A lower bound worked in full for LiCH₂ with C–H1 at 1.3 Å, (3e, 3o)

The model geometry is planar C2v, with these bond lengths in Å: Li–C 1.91; each C–H 1.11. Angle: H1–C–H2 105°. From there C–H1 is set to 1.3 Å, the pieces moving rigidly. H is the Coulomb Hamiltonian of 3 electrons in the 3 natural orbitals of a ²A″ CASSCF/cc-pVDZ solution, with 4 inner orbitals (4 a′) kept full.

Orbitals (Cs labels; main atomic weights):
1 (a′): σ(C–H1); H1 1s 49%, C 2p 45%
2 (a″): C 2pπ
3 (a′): σ*(C–H1); H1 1s 50%, C 2p 37%

With E_pq = Σ_σ a†_pσ a_qσ, and leaving out the constant energy of the nuclei and inner orbitals, H = Σ h_pq E_pq + ½ Σ (pq|rs)(E_pq E_rs − δ_qr E_ps). The integrals below, rounded to whole millihartrees (mEh), define this finite model, whose lower bounds say nothing about the continuum. Those not related to them by permutation symmetry are zero.
h₁₁ = −1429, h₂₂ = −1053, h₃₃ = −868, h₁₃ = −72
(11|11) = 586, (22|22) = 476, (33|33) = 624, (11|22) = 397, (11|33) = 583, (22|33) = 417
(12|12) = 21, (13|13) = 160, (23|23) = 20
(11|13) = −15, (12|23) = 17, (13|22) = 96, (13|33) = −12

Enclose its lowest doublet energy E by a trial state and a certificate short enough to check.

Energy bounds are rounded outwards (lower ones down, upper ones up), and floors on eigenvalues and the certificate's constant are rounded down. Gaps come from the printed energies.

The determinant Φ with occupations |210⟩ has E₀ = 2h₁₁ + h₂₂ + (11|11) + 2(11|22) − (12|12) = −2552. These orthogonal functions have its spin:
E₃₁²Φ/2, with coupling to Φ (13|13) = 160, lies −2h₁₁ + 2h₃₃ − (11|11) + (33|33) − 2(11|22) + 2(22|33) + (12|12) − (23|23) = 1201 above it
E₃₂E₂₁Φ, with squared norm 2 and coupling to Φ h₁₃ + (11|13) + (12|23) + (13|22) = 26
On Φ and these, H − E₀ has the lower triangle [0; 160, 1201; 26, −22, 1057]. The coefficients 1, −0.13, −0.03 give E ≤ −2552 − 22.0834/1.0187 ≤ −2573.67. Full CI, which is numerically exact, gives E ≤ −2574.082, so the correlation energy E₀ − E is 22.082 mEh.

On 3 electrons, H is a sum over pairs of K = (h + h′)/2 + v, where h and h′ act on the pair's two electrons and v is their repulsion. A doublet has on average 1.5 singlet and 1.5 triplet pairs. Each costs at least K's lowest eigenvalue for its spin (the D condition). The normalized pair 11 has 2×(−1429)/2 + 586 = −843.0, and 12 has (−1429 − 1053)/2 + 397 ± 21. Here are K's blocks, as rounded lower triangles, each with a floor on its eigenvalues that was proved by exact elimination.
Singlet 11, 13, 22, 33: [−843.0; −72.1, −405.5; 21.0, 24.0, −577.0; 160.0, −67.9, 20.0, −244.0] ≥ −890.2
Singlet 12, 23: [−823.0; 77.0, −523.5] ≥ −841.7
Triplet 12, 23: [−865.0; −43.0, −563.5] ≥ −871.1
Triplet 13: −725.5
So E ≥ −1.5×890.2 − 1.5×871.1 ≥ −2642.0, a gap of 308% of the correlation energy.

Holes give the Q condition. The full shell has the Fock elements F₁₁ = −1429 + 586 + 2×397 − 21 + 2×583 − 160 = 936, F₂₂ = −1053 + 476 + 2×397 − 21 + 2×417 − 20 = 1010, F₃₃ = −868 + 624 + 2×583 − 160 + 2×417 − 20 = 1576 and F₁₃ = 76, and the energy tr(h + F) = 172. Its 3 holes have −F for h and the same repulsion, and form 1.5 singlet and 1.5 triplet pairs.
Singlet 11, 13, 22, 33: [−350.0; −75.0, −513.0; 21.0, 24.0, −534.0; 160.0, −70.7, 20.0, −952.0] ≥ −998.0
Singlet 12, 23: [−555.0; 75.0, −856.0] ≥ −873.7
Triplet 12, 23: [−597.0; −41.0, −896.0] ≥ −901.6
Triplet 13: −833.0
So E ≥ 172 − 1.5×998.0 − 1.5×901.6 = −2677.4, a gap of 468%.

Subtracting squares first does better. Let γ_pq = ⟨E_pq⟩ and Γ_pq,rs = Σ_στ ⟨a†_pσ a†_qτ a_sτ a_rσ⟩ = Γ_qp,sr = Γ_rs,pq in a real state, so that ⟨H⟩ = Σ h_pq γ_pq + ½ Σ (pr|qs) Γ_pq,rs. ‖B‖² is ⟨B†B⟩ summed over any spin components, P†_pq = a†_p↑a†_q↓ + a†_q↑a†_p↓ (one term if p = q), and σ_pq = a†_p σ a_q with Pauli's matrices.
s₁ = ‖σ₁₃ + 0.21σ₁₁ − 0.13σ₃₁ − 0.05σ₂₂‖² = 0.183γ₁₁ + 0.0075γ₂₂ + 3γ₃₃ + 1.26γ₁₃ − 0.1323Γ₁₁,₁₁ + 0.021Γ₁₂,₁₂ + 0.042Γ₁₂,₂₁ − 2.0338Γ₁₃,₁₃ − 1.0169Γ₁₃,₃₁ − 0.0075Γ₂₂,₂₂ − 1.0962Γ₁₁,₁₃ + 0.78Γ₁₁,₃₃ + 0.174Γ₁₂,₂₃ + 0.087Γ₁₂,₃₂
s₂ = ‖P†₁₁ + 0.13P†₂₂ + 0.13P†₃₃‖² = 1.0338 − γ₁₁ − 0.0169γ₂₂ − 0.0169γ₃₃ + 0.5Γ₁₁,₁₁ + 0.00845Γ₂₂,₂₂ + 0.00845Γ₃₃,₃₃ + 0.13Γ₁₁,₂₂ + 0.13Γ₁₁,₃₃ + 0.0169Γ₂₂,₃₃
s₃ = ‖σ₁₁ − 0.21σ₁₃ + 0.03σ₃₁ + 0.01σ₂₂‖² = 3.0027γ₁₁ + 0.0003γ₂₂ + 0.1323γ₃₃ − 1.26γ₁₃ − 3Γ₁₁,₁₁ − 0.02Γ₁₂,₁₂ − 0.04Γ₁₂,₂₁ − 0.09Γ₁₃,₁₃ − 0.045Γ₁₃,₃₁ − 0.0003Γ₂₂,₂₂ + 1.08Γ₁₁,₁₃ + 0.0378Γ₁₁,₃₃ + 0.0072Γ₁₂,₂₃ + 0.0036Γ₁₂,₃₂

In ⟨H⟩ − 171s₁ − 143.4s₂ − 11.9s₃, these coefficients change:
constant: −1.0338×143.4 ≥ −148.25
γ₁₁: −1429 − 0.183×171 + 143.4 − 3.0027×11.9 ≈ −1352.63
γ₂₂: −1053 − 0.0075×171 + 0.0169×143.4 − 0.0003×11.9 ≈ −1051.86
γ₃₃: −868 − 3×171 + 0.0169×143.4 − 0.1323×11.9 ≈ −1380.15
γ₁₃: −144 − 1.26×171 + 1.26×11.9 ≈ −344.47
Γ₁₁,₁₁: 293 + 0.1323×171 − 0.5×143.4 + 3×11.9 ≈ 279.62
Γ₁₂,₁₂: 397 − 0.021×171 + 0.02×11.9 ≈ 393.65
Γ₁₂,₂₁: 21 − 0.042×171 + 0.04×11.9 ≈ 14.29
Γ₁₃,₁₃: 583 + 2.0338×171 + 0.09×11.9 ≈ 931.85
Γ₁₃,₃₁: 160 + 1.0169×171 + 0.045×11.9 ≈ 334.43
Γ₂₂,₂₂: 238 + 0.0075×171 − 0.00845×143.4 + 0.0003×11.9 ≈ 238.07
Γ₃₃,₃₃: 312 − 0.00845×143.4 ≈ 310.79
Γ₁₁,₁₃: −30 + 1.0962×171 − 1.08×11.9 ≈ 144.6
Γ₁₁,₂₂: 21 − 0.13×143.4 ≈ 2.36
Γ₁₁,₃₃: 160 − 0.78×171 − 0.13×143.4 − 0.0378×11.9 ≈ 7.53
Γ₁₂,₂₃: 34 − 0.174×171 − 0.0072×11.9 ≈ 4.16
Γ₁₂,₃₂: 192 − 0.087×171 − 0.0036×11.9 ≈ 177.08
Γ₂₂,₃₃: 20 − 0.0169×143.4 ≈ 17.58
Sharing each, unrounded, among its equal moments gives new integrals, and a new K.
Singlet 11, 13, 22, 33: [−793.38; −19.54, −100.11; 2.36, 24.04, −575.71; 7.53, −138.76, 17.58, −758.57] ≥ −795.55
Singlet 12, 23: [−794.30; 4.50, −779.01] ≥ −795.54
Triplet 12, 23: [−822.89; −0.34, −819.01] ≥ −822.93
Triplet 13: at least −768.97
So E ≥ −148.25 − 1.5×795.55 − 1.5×822.93 = −2575.97, a gap of 8.5%, and with the short trial state −2575.97 ≤ E ≤ −2573.67.

What each square buys, with the weights optimized afresh each time:
square | E ≥ with those up to it | E ≥ with all but it
s₁ | −2583.9 | −2622.9
s₂ | −2580.1 | −2583.9
s₃ | −2576.0 | −2580.1

A semidefinite program over all squares of aa, a†a† and a†a (DQG) certifies −2574.366 (a gap of 1.3%, in 0.02 s). Adding T1 and T2′, the sums of two squares of cubic operators whose three-electron terms cancel, gives −2574.083 (exact but for rounding).